Temple and Schur bounds for Fe₅ as a sulfide-bridged cubane with a dangling site

All 5 sites are Fe³⁺ (s = 5/2). H = Σ J Sᵢ·Sⱼ over 7 bonds (model values, cm⁻¹):
J = 300 on 1–2, 2–3
J = 250 on 1–3, 4–5
J = 200 on 1–4, 2–4, 3–4
Bound E(S), the lowest energy of total spin S, and find the ground state's spin.

Bounds are rounded outwards (lower ones down, upper ones up), and the squared elements w and the terms of Schur's sum are rounded up. Errors and differences come from the printed numbers.

With S(…) summing spins, H is H₀ = 250 S₁·S₃ + 300 S(1,3)·S₂ + 200 S(1,2,3,5)·S₄ plus V = 50 S₄·S₅. If S(1,3), S(1,2,3) and S(1,2,3,5) have spins a, b and c, H₀ has Kambe's levels ε = −25 a(a+1) + 150 b(b+1) − 100 c(c+1) + 100 S(S+1) − 4375. Also 50 S₄·S₅ ≥ −50×(5/2)×(5/2 + 1) = −437.5.

By Weyl, a sector's nth level is at least its nth ε − 437.5; ρ is this bound for n = 2. Its first Kambe state has ⟨H⟩ = η ≥ E, where each bond of V adds J × projection factors × the dot product of the groups it joins. V's squared elements w to other states follow from 6j symbols, and only nonzero ones are listed. Temple gives E ≥ η − Σw/(ρ − η) if η < ρ. The Schur complement gives E ≥ L if L < ρ and Σ w/(ε − 437.5 − L) ≤ η − L.

S = 3/2, 84 multiplets: (a, b, c) = (4, 3/2, 4) at ε = −5937.5, (3, 3/2, 4) at −5737.5, (2, 3/2, 4) at −5587.5, (1, 3/2, 4) at −5487.5, …
  η = −5937.5 + 50×(5/8)×(−25/2) = −6328.125, and ρ = −6175.
  To (4, 3/2, 3) at −5137.5: w = 50²×2025/1792 < 2826
  Temple: E ≥ −6328.125 − 2826/153.125 ≥ −6346.59.
  Schur: L = −6331.86 works, as 2826/756.86 ≤ 3.734 ≤ 3.735.

S = 5/2, 111 multiplets: (a, b, c) = (5, 5/2, 5) at ε = −5937.5, (4, 5/2, 5) at −5687.5, (3, 5/2, 5) at −5487.5, (4, 3/2, 4) at −5437.5, …
  η = −5937.5 + 50×(1/2)×(−15) = −6312.5, and ρ = −6125.
  To (5, 5/2, 4) at −4937.5: w = 50²×275/144 < 4775
  Temple: E ≥ −6312.5 − 4775/187.5 ≥ −6337.97.
  Schur: L = −6317.57 works, as 4775/942.57 ≤ 5.066 ≤ 5.07.

Diagonalization certifies −6331.3083 ≤ E(3/2) ≤ −6331.3082. Errors from that upper end, relative to η − E ≈ −6328.125 + 6331.3082 = 3.1832, with Schur and Ritz keeping the lowest Kambe states exactly:
  Weyl: ≥ −6375 (1373%)
  Temple: ≥ −6346.59 (480%)
  1 to 5 states: ≥ −6331.86 (17%), ≤ −6328.125 (100%)
  9 to 17 states: ≥ −6331.3108 (0.082%), ≤ −6331.289 (0.60%)
Second-order perturbation theory, −6328.125 − 2826/800 ≈ −6331.66, is too low by 11% of η − E.

For other spins Weyl gives E(1/2) ≥ −6125 from (3, 1/2, 3), E(7/2) ≥ −5825 from (5, 7/2, 6), E(9/2) ≥ −4975 from (5, 9/2, 7), and no less for the rest. So S = 3/2 is lowest, by between −6317.57 + 6331.3082 = 13.7382 and −6312.5 + 6331.3083 = 18.8083 cm⁻¹.